A moment hierarchy for spins 3/2 on a wheel of 16 with spokes to alternate sites

All 17 sites have spin s = 3/2. H = Σ J Sᵢ·Sⱼ over 24 bonds:
J = 1 on the path 1–2–…–16, 1–16, 1–17, 3–17, 5–17, 7–17, 9–17, 11–17, 13–17, 15–17
It has 1.7×10¹⁰ states and 16 site symmetries. Enclose its ground-state energy E₀.

Bounds are rounded outwards (lower ones down, upper ones up). Gaps and percentages come from the printed bounds.

Luttinger–Tisza. As a matrix, J + diag(μ) ⪰ 0 for μ = 3 on {1,3,5,7,9,11,13,15}, 2 on {2,4,6,8,10,12,14,16} and 8 on {17}. Then H + ½Σ μSᵢ² is a sum of squares, and E₀ ≥ −½Σ μ s(s+1) = −½(8×3×3.75 + 8×2×3.75 + 8×3.75) ≥ −90.000. With s² instead, unentangled states have ⟨H⟩ ≥ −54.000.

Or split H into solvable pieces and their symmetry images, and add up the minima. S(A) sums the spins on the sites A:
  S₁·S(2,16,17) ≥ −(3/2)×(9/2 + 1) = −8.25 [8 images]
So E₀ ≥ −8×8.25 = −66. Luttinger–Tisza's optimum would make S₁·S(2,16,17) ≈ −11.2, below its minimum.

From above, couple spins of sizes a and b to c (a ⊗ b → c), step by step. In a coupled state Sᵢ acts as gᵢS(A) (projection theorem), with g = 1 at first. Joining A to B adds the energy K times the product S(A)·S(B), where K = Σ J gᵢgⱼ over the bonds between them:
  Align S(1,3,5,7,9,15) to 9: g = 1/6.
  Align S(2,4,6,8,10,14,16,17) to 12: g = 1/8.
  Align S(11,13) to 3: g = 1/2.
  S(1,3,5,7,9,15) with S(2,4,6,8,10,14,16,17), 9 ⊗ 12 → 3: product (12 − 90 − 156)/2 = −117, K = 18×1×(1/8)×(1/6) = 0.375, energy −43.875; g scales by (90 − 117)/12 = −9/4 and 13/4.
  S(1…10,14,15,16,17) with S₁₂, 3 ⊗ 3/2 → 9/2: product (24.75 − 12 − 3.75)/2 = 4.5, K = 0, energy 0; g scales by (12 + 4.5)/24.75 = 2/3 and 1/3.
  S(1…10,12,14,15,16,17) with S(11,13), 9/2 ⊗ 3 → 3/2: product (3.75 − 24.75 − 12)/2 = −16.5, K = 4×1×(13/48)×(1/2) + 2×1×(1/3)×(1/2) = 0.875, energy −14.4375.
So E₀ ≤ −43.875 − 14.4375 = −58.3125, with S = 3/2.

Matrix-product states of spin 3/2 keeping 10, 30, 100 and 300 multiplets (14 s) certify E₀ ≤ −62.184, −62.551, −62.571 and −62.571. From below, minimize ⟨H⟩ over moments that obey ⟨O†O⟩ ≥ 0 for O in a growing span of operators, and two commutator conditions that any ground state meets. Quadratics are Sᵢ·Sⱼ, Sᵢ×Sⱼ and the symmetric traceless tensors SᵢᵃSⱼᵇ (also with i = j). Gaps are relative to the best trial energy, −62.571:
  the identity and the 17 spins, which is Luttinger–Tisza with the best μ (14 moments, <0.1 s): E₀ ≥ −90.000, gap 44%
  + quadratics on the 24 bonds (108 moments, 0.1 s): E₀ ≥ −63.878, gap 2.1%
  + quadratics on 68 pairs within distance 2 (380 moments, 0.3 s): E₀ ≥ −62.937, gap 0.58%
  + quadratics on all 136 pairs (662 moments, 2 s): E₀ ≥ −62.832, gap 0.42%
  + ⟨[H, Sᵢ·Sⱼ×Sₖ]⟩ = 0 (662 moments, 2 s): E₀ ≥ −62.821, gap 0.40%
  + ⟨[O†, [H, O]]⟩ ≥ 0 (662 moments, 4 s): E₀ ≥ −62.774, gap 0.32%
  + Sᵢ(Sⱼ·Sₖ) and Sᵢ·Sⱼ×Sₖ on connected sites (1949 moments, 10 s): E₀ ≥ −62.607, gap 0.058%
So −3.6828 ≤ E₀/17 ≤ −3.6806. Entanglement gains at least −54 + 62.571 = 8.571, and the enclosure's width, 0.036, is 0.42% of that.

The quadratics gain 27.168 in reaching −62.832. That bound falls to −64.840 (7% of the gain lost) without Sᵢ·Sⱼ, falls to −76.307 (50% of the gain lost) without Sᵢ×Sⱼ and barely changes without the tensors.

Uncertified mean ⟨Sᵢ·Sⱼ⟩ in the last relaxation (trial state in brackets), for 84 of the 136 pairs:
  distance 1: −2.77 (−2.77) on 16 pairs like 1–2, −2.29 (−2.29) on 8 pairs like 1–17
  distance 2: 2.08 (2.08) on 8 pairs like 1–3, 1.89 (1.89) on 8 pairs like 1–5, 1.85 (1.85) on 8 pairs like 1–7, 1.84 (1.85) on 4 pairs like 1–9, 2.08 (2.08) on 8 pairs like 2–4
  distance 3: −1.99 (−1.99) on 16 pairs like 1–4
  distance 4: 1.88 (1.89) on 8 pairs like 2–6
The pieces' gap of 5.5% arises as the trial state's unrounded correlations give S₁·S(2,16,17) ≈ −7.82 against −8.25.

With ⟨H⟩ at most the trial energy, quadratics and commutators certify that in any ground state ⟨Sᵢ·Sⱼ⟩, averaged over the 8 pairs like 1–17, is in [−2.32, −2.24], out of [−3.75, 2.25]. Likewise 3.1 ≤ S(S+1) ≤ 5.4, so the total spin is 3/2. As no loop is frustrated, Lieb–Mattis agrees.